Thermal magnetization of the spin-½ anisotropic XY ferromagnet in a field on the diamond lattice at T = 16

The infinite diamond lattice has sites A and B in each cell (x,y,z). The bonds are A–B, A–B(−1,0,0), A–B(0,−1,0), A–B(0,0,−1) and their translates, where a bare letter means cell 0. Each site has Pauli matrices X, Y, Z, and H is the sum of −2 XᵢXⱼ − YᵢYⱼ over bonds and −Zᵢ over sites. Bound ⟨Z₁⟩, where spin 1 is on A, in any equilibrium state at temperature T = 16 that has all of H's symmetries.

Bounds are rounded outwards (lower ones down, upper ones up), unless marked "about". Gaps come from the printed numbers.

In equilibrium no local operator a can lower the free energy, which gives the energy–entropy balance ⟨a†[H,a]⟩/T ≥ ⟨a†a⟩ ln(⟨a†a⟩/⟨aa†⟩). The right side is convex, and so at least its tangent (1 + t)⟨a†a⟩ − c⟨aa†⟩ whenever c ≥ eᵗ.

Number the nearby sites 2 = B, 3 = B(−1,0,0), 4 = B(0,−1,0), 5 = B(0,0,−1), 6 = A(1,0,0), 7 = A(0,1,0), 8 = A(0,0,1). Then [H, X₁] = 2iZ₁Y₂ + 2iZ₁Y₃ + 2iZ₁Y₄ + 2iZ₁Y₅ − 2iY₁ and [H, Z₁] = 4iY₁X₂ − 2iX₁Y₂ + 4iY₁X₃ − 2iX₁Y₃ + 4iY₁X₄ − 2iX₁Y₄ + 4iY₁X₅ − 2iX₁Y₅, and so on. Symmetry, with complex conjugation, reduces the averages needed below to m₁ = ⟨Z₁⟩, m₂ = ⟨X₁X₂⟩, m₃ = ⟨Y₁Y₂⟩, m₄ = ⟨Z₁Z₂⟩, m₅ = ⟨Z₁Y₂Y₃⟩, m₆ = ⟨Y₂Y₃⟩, m₇ = ⟨Y₁Y₂Z₃⟩, m₈ = ⟨Z₁X₂X₃⟩, m₉ = ⟨X₂X₃⟩ and m₁₀ = ⟨X₁X₂Z₃⟩. Each inequality is scaled to whole numbers.

For a lower bound:
a = Z₂ + X₁X₂ + Y₁Y₂ + Z₁Z₂ has ⟨a†a⟩ = 4 + 2m₁ − 2m₂ − 2m₃ − 2m₄, ⟨aa†⟩ = 4 + 2m₁ − 2m₂ − 2m₃ − 2m₄ and ⟨a†[H,a]⟩ = 64m₂ + 32m₃ − 12m₅ − 24m₆ + 12m₇ − 24m₈ − 48m₉ + 24m₁₀, and with t = 0, c = 1 gives 16m₂ + 8m₃ − 3m₅ − 6m₆ + 3m₇ − 6m₈ − 12m₉ + 6m₁₀ ≥ 0.
a = X₂ + iY₂ has ⟨a†a⟩ = 2 − 2m₁, ⟨aa†⟩ = 2 + 2m₁ and ⟨a†[H,a]⟩ = −4 + 4m₁ + 16m₂ + 8m₃, and with t = 1/8, c = 17/15 gives −7 + 143m₁ + 30m₂ + 15m₃ ≥ 0.
a = X₂ + iY₂ + X₁Z₂ has ⟨a†a⟩ = 3 − 2m₁ + 2m₂, ⟨aa†⟩ = 3 + 2m₁ − 2m₂ and ⟨a†[H,a]⟩ = 4 + 30m₂ + 18m₃ + 6m₅ − 12m₈ + 24m₉, and with t = 1/2, c = 5/3 gives 18 + 152m₁ − 107m₂ + 27m₃ + 9m₅ − 18m₈ + 36m₉ ≥ 0.
a = X₂ + iY₂ + X₁Z₂ + iY₁Z₂ has ⟨a†a⟩ = 4 − 4m₁ + 2m₂ + 2m₃, ⟨aa†⟩ = 4 + 4m₁ − 2m₂ − 2m₃ and ⟨a†[H,a]⟩ = 4 − 4m₁ + 52m₂ + 24m₃ + 12m₆ − 12m₇ + 24m₉ − 24m₁₀, and with t = 1/2, c = 5/3 gives 11 + 149m₁ − 37m₂ − 58m₃ + 9m₆ − 9m₇ + 18m₉ − 18m₁₀ ≥ 0.
Added with weights 6, 9, 2, 4, these make 17 + 2187m₁ + 4m₂ + 5m₃ − 18m₇ − 72m₈ + 72m₉ − 36m₁₀ ≥ 0. As no m exceeds 1 in size, m₁ ≥ −224/2187, about −0.102.

For an upper bound:
a = Z₂ − Y₁Y₂ + Z₁ − Z₁Z₂ has ⟨a†a⟩ = 4 − 4m₁ − 2m₂ + 2m₄, ⟨aa†⟩ = 4 − 4m₁ − 2m₂ + 2m₄ and ⟨a†[H,a]⟩ = 72m₂ + 24m₃ + 12m₅ − 24m₇ + 24m₈ − 48m₉ − 48m₁₀, and with t = 0, c = 1 gives 6m₂ + 2m₃ + m₅ − 2m₇ + 2m₈ − 4m₉ − 4m₁₀ ≥ 0.
a = X₂ − iY₂ + X₁ − iY₁ has ⟨a†a⟩ = 4 + 4m₁ + 2m₂ + 2m₃, ⟨aa†⟩ = 4 − 4m₁ + 2m₂ + 2m₃ and ⟨a†[H,a]⟩ = 8 − 4m₁ + 36m₂ + 20m₃ − 12m₄ − 12m₅ − 24m₈, and with t = 1/4, c = 9/7 gives 18 − 291m₁ + 65m₂ + 37m₃ − 21m₄ − 21m₅ − 42m₈ ≥ 0.
a = X₂ − iY₂ − X₁Z₂ has ⟨a†a⟩ = 3 + 2m₁ + 2m₂, ⟨aa†⟩ = 3 − 2m₁ − 2m₂ and ⟨a†[H,a]⟩ = 12 + 12m₁ + 34m₂ + 22m₃ − 6m₅ + 12m₈ + 24m₉, and with t = 1/2, c = 5/3 gives 30 − 134m₁ − 101m₂ + 33m₃ − 9m₅ + 18m₈ + 36m₉ ≥ 0.
a = X₂ − iY₂ − X₁ + iY₁ has ⟨a†a⟩ = 4 + 4m₁ − 2m₂ − 2m₃, ⟨aa†⟩ = 4 − 4m₁ − 2m₂ − 2m₃ and ⟨a†[H,a]⟩ = 8 + 20m₁ + 28m₂ + 12m₃ + 12m₄ + 12m₅ + 24m₈, and with t = 1/2, c = 5/3 gives 14 − 137m₁ + 17m₂ + 5m₃ + 9m₄ + 9m₅ + 18m₈ ≥ 0.
a = X₂ − iY₂ − X₁Z₂ + iY₁Z₂ has ⟨a†a⟩ = 4 + 4m₁ + 2m₂ + 2m₃, ⟨aa†⟩ = 4 − 4m₁ − 2m₂ − 2m₃ and ⟨a†[H,a]⟩ = 20 + 20m₁ + 60m₂ + 32m₃ + 12m₆ + 12m₇ + 24m₉ + 24m₁₀, and with t = 1, c = 11/4 gives 17 − 71m₁ − 23m₂ − 30m₃ + 3m₆ + 3m₇ + 6m₉ + 6m₁₀ ≥ 0.
Added with weights 12, 3, 2, 7, 8, these make 348 − 2668m₁ − 4m₃ − 6m₅ + 24m₆ + 60m₈ + 72m₉ ≥ 0. As no m exceeds 1 in size, m₁ ≤ 257/1334, about 0.193.

Imposing this for every a on k connected sites, at 12 equally spaced t up to ±0.6875, with stationarity and positive density matrices on k + 1 sites, is a semidefinite program. Gaps are relative to the last interval's midpoint, 0.0610.
k | shapes of k sites | unknown averages | m₁ ≥ | m₁ ≤ | gap | time
1 | 1 | 4 | −0.182 | 0.266 | 734% | 0.08 s
2 | 1 | 12 | 0.019 | 0.105 | 141% | 0.1 s
3 | 1 | 74 | 0.031 | 0.091 | 98% | 2 s

At k = 3, the range is [−0.988, 0.988] without the balance inequalities, [0.028, 0.151] with only the negative t, [0.029, 0.091] with only the positive t, and [0.029, 0.092] with four t up to ±0.5625. Leaving out stationarity changes neither end by as much as 0.001. At other temperatures, with the t spaced to suit, it is [0.013, 0.018] at T = 64, [0.024, 0.039] at T = 32, [−0.016, 0.222] at T = 8 and [−0.134, 0.412] at T = 4.